Building the Kantorovich potential of five electrons on 10 sites of a triangular lattice

A finite lattice model has five electrons, at most two per site. Along two unit vectors at 60°, the sites are A (2,0), B (1,1), C (2,1), D (3,1), E (0,2), F (1,2), G (2,2), H (0,3), J (1,3), K (0,4):

    A
   B C D
  E F G
   H J
    K

The Coulomb pair energy 120/r is rounded to w = 120, 69, 60, 45, 40, 35 at squared distances r² = 1, 3, 4, 7, 9, 12. A pair on one site has w = 180. The mean occupations are ρ = A 0.3, B 0.6, C 0.6, D 0.3, E 0.5, F 0.8, G 0.6, H 0.5, J 0.5, K 0.3. A plan is a mixture of configurations (lists of occupied sites) with these means, and V is the least mean repulsion of any plan. No quantum state with these occupations has less.

The pair energies are
    A   B   C   D   E   F   G   H   J   K
A 180 120 120  69  60  69  60  45  45  35
B     180 120  60 120 120  69  69  60  45
C         180 120  69 120 120  60  69  45
D             180  45  69 120  45  60  40
E                 180 120  60 120  69  60
F                     180 120 120 120  69
G                         180  69 120  60
H                             180 120 120
J                                 180 120
K                                     180

Given any potential u on the sites, call a configuration's repulsion minus its sum of u its net energy. If c is the lowest of the 1452 net energies, averaging gives V ≥ c + Σ u_i ρ_i. Start from the Hartree potential Σ_j w_ij ρ_j, rounded: u = A 395, B 509, C 533, D 397, E 479, F 602, G 514, H 488, J 497, K 372. The lowest is BCGHJ, with c = 876 − 509 − 533 − 514 − 488 − 497 = −1665, so V ≥ −1665 + 2496.4 = 831.4.

If every lowest configuration has at most k electrons in a set S, but ρ(S) > k, raising u on S by δ gains δ(ρ(S) − k), until a fuller configuration ties. Each step scans many sets for an S with a large gain. It lists the configurations that are lowest, then one that ties with them soonest and its present net energy. A site written twice counts double, and is raised by 2δ.
1. S = ABDEFJK has ρ = 3.3 but gets 2 from BCGHJ. ADEFJ has 5 there, at 726 − 395 − 397 − 479 − 602 − 497 = −1644, so δ = 21/3 = 7. Now u = (402, 516, 533, 404, 486, 609, 514, 488, 504, 379), c = −1679, V ≥ 840.5.
2. S = ABCEFH has ρ = 3.3 but gets 3 from ADEFJ, BCGHJ. ACEFJ has 4 there, at 861 − 402 − 533 − 486 − 609 − 504 = −1673, so δ = 6. Now u = (408, 522, 539, 404, 492, 615, 514, 494, 504, 379), c = −1697, V ≥ 842.3.
3. S = ABCDEHK has ρ = 3.1 but gets 3 from ACEFJ, ADEFJ, BCFGH, BCGHJ. BCEGH has 4 there, at 876 − 522 − 539 − 492 − 514 − 494 = −1685, so δ = 12. Now u = (420, 534, 551, 416, 504, 615, 514, 506, 504, 391), c = −1733, V ≥ 843.5.
4. S = ABK has ρ = 1.2 but gets 1 from ACEFJ, ADEFJ, BCEGH, BCFGH, BCGHJ. AEFGK has 2 there, at 713 − 420 − 504 − 615 − 514 − 391 = −1731, so δ = 2. Now u = (422, 536, 551, 416, 504, 615, 514, 506, 504, 393), c = −1735, V ≥ 843.9.
5. S = CDK has ρ = 1.2 but gets 1 from ACEFJ, ADEFJ, AEFGK, BCEGH, BCFGH, BCGHJ. BDFFK has 2 there, at 841 − 536 − 416 − 615 − 615 − 393 = −1734, so δ = 1. Now u = (422, 536, 552, 417, 504, 615, 514, 506, 504, 394), c = −1736, V ≥ 844.1.
6. S = EFHHJK has ρ = 3.1 but gets 3 from ACEFJ, ADEFJ, AEFGK, BCEGH, BCFGH, BCGHJ, BDFFK, CEFGK. BCFHJ has 4 there, at 978 − 536 − 552 − 615 − 506 − 504 = −1735, so δ = 1. Now u = (422, 536, 552, 417, 505, 616, 514, 508, 505, 395), c = −1739, V ≥ 844.2.

The lowest configurations can now be mixed into ρ, and such a plan attains the bound:
probability | configuration | repulsion | sum of u
0.2 | ADEFJ | 69 + 60 + 69 + 45 + 45 + 69 + 60 + 120 + 69 + 120 = 726 | 2465
0.2 | BCGHJ | 120 + 69 + 69 + 60 + 120 + 60 + 69 + 69 + 120 + 120 = 876 | 2615
0.1 | AEFGK | 60 + 69 + 60 + 35 + 120 + 60 + 60 + 120 + 69 + 60 = 713 | 2452
0.1 | BCEGH | 120 + 120 + 69 + 69 + 69 + 120 + 60 + 60 + 120 + 69 = 876 | 2615
0.1 | BCFGH | 120 + 120 + 69 + 69 + 120 + 120 + 60 + 120 + 120 + 69 = 987 | 2726
0.1 | BCFHJ | 120 + 120 + 69 + 60 + 120 + 60 + 69 + 120 + 120 + 120 = 978 | 2717
0.1 | BDFFK | 60 + 120 + 120 + 45 + 69 + 69 + 40 + 180 + 69 + 69 = 841 | 2580
0.1 | CEFGK | 69 + 120 + 120 + 45 + 120 + 60 + 60 + 120 + 69 + 60 = 843 | 2582
Hence V = 0.2·726 + 0.2·876 + 0.1·713 + 0.1·876 + 0.1·987 + 0.1·978 + 0.1·841 + 0.1·843 = 844.2, which is 404.13 below the mean field, ½Σ_ij w_ij ρ_i ρ_j = 1248.33. Relative to that 404.13, the gap was 3.2% initially, 0.92% after step 1, 0.17% after step 3 and 0.025% after step 5.

An error in the potential leaves the bound valid, at this price:
change | a lowest configuration | change in c | change in Σ u_i ρ_i | loss
u_F + 5 | BDFFK | −10 | 4 | 6
u_F − 5 | BCEGH | 0 | −4 | 4
u_C + 5 | CCEHJ | −8 | 3 | 5
u_C − 5 | ADEFJ | 0 | −3 | 3
u_E + 5 | ACEFJ | −5 | 2.5 | 2.5
u_E − 5 | BCFGH | 0 | −2.5 | 2.5
u_J + 5 | ACEFJ | −5 | 2.5 | 2.5
u_J − 5 | AEFGK | 0 | −2.5 | 2.5